A Delsarte–Yudin test of a cyclic code of length 13 and dimension 4 over GF(3) as a ground state of 1/r² on S²⁵

N = 81 classical particles lie on the unit sphere in ℝ²⁶, and r is the chord between two. The energy E sums 1/r² over all 3240 pairs, and E₀ is its minimum. The candidate is the sequences of length 13 over GF(3) that obey the linear recurrence with characteristic polynomial z⁴ + z³ + 1, with each symbol replaced by a vertex of an equilateral triangle centred at 0 and the whole vector normalized.

Bounds are rounded outwards (lower ones down, upper ones up). Unlike other decimals, differences from a bound (also as percentages) use its printed value, and shares of the slack are rounded so that they add up.

Words that differ in w places have the inner product 1 − (3/26)w. The code is linear, and listing it gives each word's partners as 26 at w = 7, 26 at w = 9, 26 at w = 10, 2 at w = 13.

With t = x·y = 1 − r²/2, a pair has f(t) = 1/(2 − 2t). The zonal polynomials of S²⁵ are P₁ = t, P₂ = (26t² − 1)/25, P₃ = (28t³ − 3t)/25, P₄ = (280t⁴ − 56t² + 1)/225, … Decimals are calculated from unrounded values, and then rounded.
t | partners n | f | P₂ | P₃ | P₄
−1/2 | 2 | 1/3 | 11/50 | −2/25 | 1/50
−2/13 | 26 | 13/30 | −1/65 | 158/10985 | −107/142805
−1/26 | 26 | 13/27 | −1/26 | 10/2197 | 233/57122
5/26 | 26 | 13/21 | −1/650 | −166/10985 | −4367/1428050
So E/N = ½ Σ n f = 38317/1890. The candidate's structure factors S_k = 1 + Σ n P_k are S₁ = 0, S₂ = 0, S₃ = 3969/4225, S₄ = 11502/10985, so it's a 2-design. Any configuration's S_k are sums of squares, and for h = Σ c_k P_k,
2E/N = 81c₀ − h(1) + Σ n (f − h) + Σ_(k≥1) c_k S_k.
A bound needs h ≤ f and c₁, c₂, … ≥ 0.

Interpolating f at its own −1/2, −1/2, −2/13, −2/13, −1/26, −1/26, 5/26, 5/26 gives Newton coefficients 1/3, 2/9, 26/135, 338/2025, 8788/54675, 0.154779, 0.191631, 0.237257, and h = 0.52163 + 0.563743 P₁ + 0.598967 P₂ + 0.611538 P₃ + 0.573068 P₄ + 0.462296 P₅ + 0.284578 P₆ + 0.118574 P₇. It proves E₀/N ≥ 19.258, and misses the candidate by (c₃S₃ + c₄S₄ + c₅S₅ + c₆S₆ + c₇S₇)/2 ≈ 1.0.

In an ideal 3-design, the 80 partners would have Σt = −1, Σt² = 55/26, Σt³ = −1. Gauss quadrature puts them at the roots of 1404t² + 650t − 29, that is at −0.5039, 0.041, with weights 7.85, 72.15. Let h touch f nearby. The divided differences of f at −1/2, −1/2, 0, 0 are
order 0: 1/3, 1/3, 1/2, 1/2
order 1: 2/9, 1/3, 1/2
order 2: 2/9, 1/3
order 3: 2/9
Newton's products expand as
t + 1/2 = 1/2 + P₁
(t + 1/2)² = 15/52 + P₁ + (25/26) P₂
(t + 1/2)²t = 1/26 + (5/14) P₁ + (25/26) P₂ + (25/28) P₃
So h = 121/234 + (11/21) P₁ + (50/117) P₂ + (25/126) P₃. The slack f − h = (2/9)(t + 1/2)²t²/(1 − t) is nonnegative on [−1, 1). Hence E₀/N ≥ (81c₀ − h(1))/2 = (81 × 121/234 − 5/3)/2, and
20.108 ≤ E₀/N ≤ 20.274.

These bounds differ by 0.166, which is 28% of the 0.596 saved over random positions. Of the slack, 4.3% comes from t = −2/13, 0.6% from t = −1/26, 38.5% from t = 5/26 and 56.6% from S₃. The candidate is not a ground state: numerical descent reaches a verified E/N ≤ 20.141, which is below the candidate's E/N by 0.133, or 80% of the gap. So 20.108 ≤ E₀/N ≤ 20.141.

Lower degrees give 19.75 (degree 1, contacts at −0.013) and 20.01 (degree 2, contacts at −1, 0.014).